Seven quantum particles joined as a network of 11 bonds: bounds from springs

Seven distinguishable particles of mass 1 move in the two-dimensional continuum at zero total momentum. They are bonded along 12, 16, 23, 26, 34, 35, 37, 45, 47, 56, 57, and H = Σpᵢ²/2mᵢ + Σ_bonds v(r), with ħ = 1. Bound the ground-state energy E for v = −1/r and v = r^(3/2).

Bounds are rounded outwards (lower ones down, upper ones up), and the constants in their formulas in the safe direction; error margins can move even an exact value by one in its last digit. Percentages come from the printed numbers.

If the kinetic energy is at least Σap², with each p conjugate to its bond, then E is at least the sum of the lowest levels e(a) of ap² + v. The naive split divides each particle's 1/2m equally among its bonds. Any springs kr²/2 on the bonds give a split that wastes nothing: if their ground state has ⟨r²⟩ = D on a bond, then a = kD²/2 and p = Σₗ⟨rₗ·r⟩pₗ/⟨r²⟩ (optimized Hall–Post). In the tables D, a and e are rounded down in turn, and sums count each bond of a row. For k = 1 the normal modes' z = ω² solve (z − 4)(z² − 9z + 19)(z³ − 9z² + 23z − 14) = 0, and are 0.885, 3.25, 3.38, 4, 4.86, 5.62, so Σω = ΣD ≈ 11.16.
bonds | naive a | D | a
12, 16 | 1/4 + 1/6 = 5/12 | 1.104026 | 0.609436
23, 56 | 1/6 + 1/8 = 7/24 | 1.078688 | 0.581783
26 | 1/6 + 1/6 = 1/3 | 1.020171 | 0.520374
34, 37, 45, 57 | 1/8 + 1/6 = 7/24 | 0.965478 | 0.466073
35 | 1/8 + 1/8 = 1/4 | 0.911165 | 0.415110
47 | 1/6 + 1/6 = 1/3 | 0.999999 | 0.499999

For v = −1/r, scaling gives e(a) = −1/a. The best springs obey k ∝ 1/D^(3/2), solved by iteration (0.06 s) and rounded.
bond | naive e | e at k = 1 | tuned k | D | a | e
12 (×2) | −2.400 | −1.641 | 0.49 | 1.5442 | 0.5842 | −1.712
23 (×2) | −3.429 | −1.719 | 0.59 | 1.3629 | 0.5479 | −1.826
26 | −3.000 | −1.922 | 0.61 | 1.3378 | 0.5458 | −1.833
34 (×4) | −3.429 | −2.146 | 0.92 | 1.0170 | 0.4757 | −2.103
35 | −4.000 | −2.410 | 1 | 0.9612 | 0.4619 | −2.165
47 | −3.000 | −2.001 | 0.86 | 1.0599 | 0.4830 | −2.071
Summing over bonds gives E ≥ −35.374 (naive), −21.637 (k = 1) and −21.557 (tuned k). Parabolas α + 1.27 kr²/2 that touch v lie above it, so envelope theory gives Σα + Σω ≤ −16.152 + 9.554 × √1.27, and E ≤ −5.385. A Gaussian with variances sD has ⟨H⟩ ≤ 2.3883/s − 12.714/√s, so E ≤ −16.920 at s = 0.141. Write it as exp(−ρ²/4s). Any function of this hyperradius ρ sees at most −0.79610∇² − 41.221/ρ in 12 dimensions, the operator that reproduces those terms, so E ≤ −17.639.
Thus −21.557 ≤ E ≤ −17.639. Relative to the best upper bound, the three splits fall short by 101%, 23% and 22%, and the envelope misses by 69%. Tuning the springs closes 2% of the gap left at k = 1.

For v = r^(3/2), scaling gives e(a) ≥ 1.88446 a^(3/7). The best springs obey k ∝ 1/D^(1/4), solved by iteration (0.07 s) and rounded.
bond | naive e | e at k = 1 | tuned k | D | a | e
12 (×2) | 1.294 | 1.524099 | 0.95 | 1.130735 | 0.607316 | 1.521824
23 (×2) | 1.111 | 1.494067 | 0.96 | 1.097978 | 0.578666 | 1.490631
26 | 1.176 | 1.424321 | 0.97 | 1.039275 | 0.523844 | 1.428383
34 (×4) | 1.111 | 1.358612 | 0.99 | 0.971294 | 0.466988 | 1.359755
35 | 1.040 | 1.292833 | 1 | 0.916065 | 0.419587 | 1.298790
47 | 1.176 | 1.400147 | 0.98 | 1.007585 | 0.497461 | 1.397096
Summing over bonds gives E ≥ 12.646 (naive), 15.588081 (k = 1) and 15.588199 (tuned k). Parabolas α + 1.62 kr²/2 that touch v lie above it, so envelope theory gives Σα + Σω ≤ 2.357 + 11.015 × √1.62, and E ≤ 16.377. A Gaussian with variances sD has ⟨H⟩ ≤ 2.75362/s + 17.3475 s^(3/4), so E ≤ 15.605 at s = 0.412. Functions of its hyperradius see at most −0.917874∇² + 2.73236 ρ^(3/2) in 12 dimensions, so E ≤ 15.601.
Thus 15.588199 ≤ E ≤ 15.601. Relative to the best upper bound, the three splits fall short by 19%, 0.083% and 0.082%, and the envelope misses by 5.0%. Tuning the springs closes under 1% of the gap left at k = 1.